A sum of squares for the transverse-field Ising model on an infinite chain of period three

Each site has a spin ½ with Pauli matrices X, Y, Z, and a string is a product of these. H is the sum of h over all shifts of the site numbers by multiples of 3. Enclose the ground-state energy per cell, e₀, for
  (a) h = Z₁Z₂ + 4Z₂Z₃ + Z₃Z₄ − 3X₁ − X₂ − X₃
  (b) h = −3Z₁Z₂ + 3Z₂Z₃ + Z₃Z₄ − X₁ − X₂ − X₃
  (c) h = −Z₁Z₂ − 2Z₂Z₃ + Z₃Z₄ − X₁ − X₂ − 3X₃

Bounds are rounded outwards (lower ones down, upper ones up). Unless stated otherwise, percentages come from the rounded numbers as printed.

(a) Giving each term its own lowest eigenvalue, e₀ ≥ −11. The aim is to write the energy as a constant plus squares A†A, whose means cannot be negative. H is unchanged by shifts. Average the ground state over them, and write ≃ between operators that then have equal means. In A†A, two strings with real coefficients leave a cross term only if they commute, and a relative factor i reverses that. Take
  A₁ = 3 − 3X₃ + 2iY₂Z₃ − 3Z₃Z₅
    A₁†A₁ = 31 − 18X₃ − 18Z₃Z₅ − 12Y₂Y₃
  A₂ = 10 + 10Z₂Z₃ − 2X₃ − 3iY₂Z₃
    A₂†A₂ = 213 + 200Z₂Z₃ − 40X₃ − 60X₂ + 12Y₂Y₃
  A₃ = 3Z₃ + 10Z₄ + 3Z₅ − 9iY₄
    A₃†A₃ = 199 + 60Z₃Z₄ + 18Z₃Z₅ + 60Z₄Z₅ − 180X₄ ≃ 199 + 60Z₃Z₄ + 18Z₃Z₅ + 60Z₁Z₂ − 180X₁
Let W = A₁†A₁ + A₂†A₂ + A₃†A₃, and compare it with the energy term by term:
operator | coefficient in W | in 60h
Z₁Z₂ | 60 | 60
Z₂Z₃ | 200 | 240
Z₃Z₄ | 60 | 60
X₁ | −180 | −180
X₂ | −60 | −60
X₃ | −18 − 40 = −58 | −60
Z₃Z₅ | −18 + 18 = 0 | 0
Y₂Y₃ | −12 + 12 = 0 | 0
1 | 31 + 213 + 199 = 443 | 0
So 60h ≃ W − 443 + 40Z₂Z₃ − 2X₃. As ⟨W⟩ ≥ 0 and no string's mean exceeds 1 in size, e₀ ≥ (−443 − 40 − 2)/60 = −97/12 ≥ −8.0834.

For an upper bound, take these blocks side by side (unnormalized, with Z = 1 on ↑), repeated every six sites:
  2|↑⟩ + |↓⟩ on site 1, with ⟨X₁⟩ = 4/5, ⟨Z₁⟩ = 3/5
  |↑↑⟩ + |↑↓⟩ + 7|↓↑⟩ + |↓↓⟩ on sites 2 and 3, with ⟨X₂⟩ = ⟨X₃⟩ = 4/13, ⟨Z₂⟩ = ⟨Z₂Z₃⟩ = −12/13, ⟨Z₃⟩ = 12/13
  |↑⟩ + 2|↓⟩ on site 4, with ⟨X₄⟩ = 4/5, ⟨Z₄⟩ = −3/5
  |↑↑⟩ + 7|↑↓⟩ + |↓↑⟩ + |↓↓⟩ on sites 5 and 6, with ⟨X₅⟩ = ⟨X₆⟩ = 4/13, ⟨Z₅⟩ = 12/13, ⟨Z₆⟩ = ⟨Z₅Z₆⟩ = −12/13
A term's mean is the product of its parts' means in the blocks. The terms of h and of its shift by 3 give e₀ ≤ [(3/5)·(−12/13) + 4·(−12/13) + (12/13)·(−3/5) − 3·(4/5) − 4/13 − 4/13 + (−3/5)·(12/13) + 4·(−12/13) + (−12/13)·(3/5) − 3·(4/5) − 4/13 − 4/13]/2 = −508/65 ≤ −7.8153.

Hence −8.0834 ≤ e₀ ≤ −7.8153, a gap of 3.4% of the trial energy's depth below the spectrum's mean (at 0). A ring of 12 sites gives −7.868 (uncertified). Of the unrounded lower bound's slack in that ring, in shares rounded to add up, the squares in turn hold 55%, 5%, 8%, and the leftover terms 32%.

(b) Term by term, e₀ ≥ −10. Average as before. Take
  A₁ = 12 + 8Z₂Z₃ + 3Z₃Z₄ − 3X₃ − 2iY₂Z₃
    A₁†A₁ = 230 + 192Z₂Z₃ + 72Z₃Z₄ − 72X₃ + 48Z₂Z₄ − 32X₂ + 12Y₂Y₃
  A₂ = 6 − 6Z₁Z₂ − 2X₁ − X₂ + 2iZ₂Y₃ − 2iY₃Z₄
    A₂†A₂ = 85 − 72Z₁Z₂ − 24X₁ − 12X₂ + 4X₁X₂ − 4Y₂Y₃ − 8Z₂Z₄
  A₃ = X₁ − 2X₂ + 2iY₂Z₃
    A₃†A₃ = 9 − 4X₁X₂ + 8Z₂Z₃
Let W = A₁†A₁ + 3A₂†A₂ + 3A₃†A₃:
operator | in W | in 72h
Z₁Z₂ | 3·(−72) = −216 | −216
Z₂Z₃ | 192 + 3·8 = 216 | 216
Z₃Z₄ | 72 | 72
X₁ | 3·(−24) = −72 | −72
X₂ | −32 + 3·(−12) = −68 | −72
X₃ | −72 | −72
Z₂Z₄ | 48 + 3·(−8) = 24 | 0
Y₂Y₃ | 12 + 3·(−4) = 0 | 0
X₁X₂ | 3·4 + 3·(−4) = 0 | 0
1 | 230 + 3·85 + 3·9 = 512 | 0
So 72h ≃ W − 512 − 4X₂ − 24Z₂Z₄. Thus e₀ ≥ (−512 − 4 − 24)/72 = −15/2 = −7.5.

For an upper bound, take these blocks side by side, repeated every three sites:
  7|↑⟩ + |↓⟩ on site 1, with ⟨X₁⟩ = 7/25, ⟨Z₁⟩ = 24/25
  7|↑⟩ + |↓⟩ on site 2, with ⟨X₂⟩ = 7/25, ⟨Z₂⟩ = 24/25
  |↑⟩ + 7|↓⟩ on site 3, with ⟨X₃⟩ = 7/25, ⟨Z₃⟩ = −24/25
This gives ⟨h⟩ = −3·(24/25)·(24/25) + 3·(24/25)·(−24/25) + (−24/25)·(24/25) − 7/25 − 7/25 − 7/25 = −7.2912.

Hence −7.5 ≤ e₀ ≤ −7.2912, a gap of 2.9% of the trial energy's depth below the spectrum's mean (at 0). A ring of 12 sites gives −7.337. The squares hold 15%, 19%, 27%, and the leftover terms 39%.

(c) Term by term, e₀ ≥ −9. Average as before. Take
  A₁ = 5 + 3Z₃Z₄ − 5X₃ − 2iY₂Z₃
    A₁†A₁ = 63 + 30Z₃Z₄ − 50X₃ + 20Y₂Y₃
  A₂ = 3 − 2Z₁Z₂ − 2X₁
    A₂² = 17 − 12Z₁Z₂ − 12X₁
  A₃ = 6 − 6Z₂Z₃ − 4X₃ + 3iY₂Z₃
    A₃†A₃ = 97 − 72Z₂Z₃ − 48X₃ − 36X₂ − 24Y₂Y₃
Let W = 6A₁†A₁ + 15A₂² + 5A₃†A₃:
operator | in W | in 180h
Z₁Z₂ | 15·(−12) = −180 | −180
Z₂Z₃ | 5·(−72) = −360 | −360
Z₃Z₄ | 6·30 = 180 | 180
X₁ | 15·(−12) = −180 | −180
X₂ | 5·(−36) = −180 | −180
X₃ | 6·(−50) + 5·(−48) = −540 | −540
Y₂Y₃ | 6·20 + 5·(−24) = 0 | 0
1 | 6·63 + 15·17 + 5·97 = 1118 | 0
So 180h ≃ W − 1118. As ⟨W⟩ ≥ 0, e₀ ≥ −559/90 ≥ −6.2112.

For an upper bound, start from the state with X₁ = X₂ = X₃ = 1, repeated every three sites. With c = cos θ and s = sin θ, U = exp(iθG/2) has U†PU = cP + i·sPG if P anticommutes with G. Apply U, with all its repeats, in turn for
  G = Y₂Z₃, c₁ = 15/17, s₁ = 8/17
  G = Y₁Z₂, c₂ = 15/17, s₂ = 8/17
  G = Z₃Y₄, c₃ = 40/41, s₃ = −9/41
Only products of the fixed strings have nonzero means in the starting state, so ⟨Z₁Z₂⟩ = s₂c₃ = 320/697, ⟨Z₂Z₃⟩ = s₁ = 8/17, ⟨Z₃Z₄⟩ = c₂s₃ = −135/697, ⟨X₁⟩ = c₂c₃ = 600/697, ⟨X₂⟩ = c₁c₂ = 225/289, ⟨X₃⟩ = c₁c₃ = 600/697. This gives ⟨h⟩ = −320/697 − 2·(8/17) − 135/697 − 600/697 − 225/289 − 3·(600/697) ≤ −5.8158.

Hence −6.2112 ≤ e₀ ≤ −5.8158, a gap of 6.8% of the trial energy's depth below the spectrum's mean (at 0). A ring of 12 sites gives −5.920. The squares hold 44%, 35%, 21%.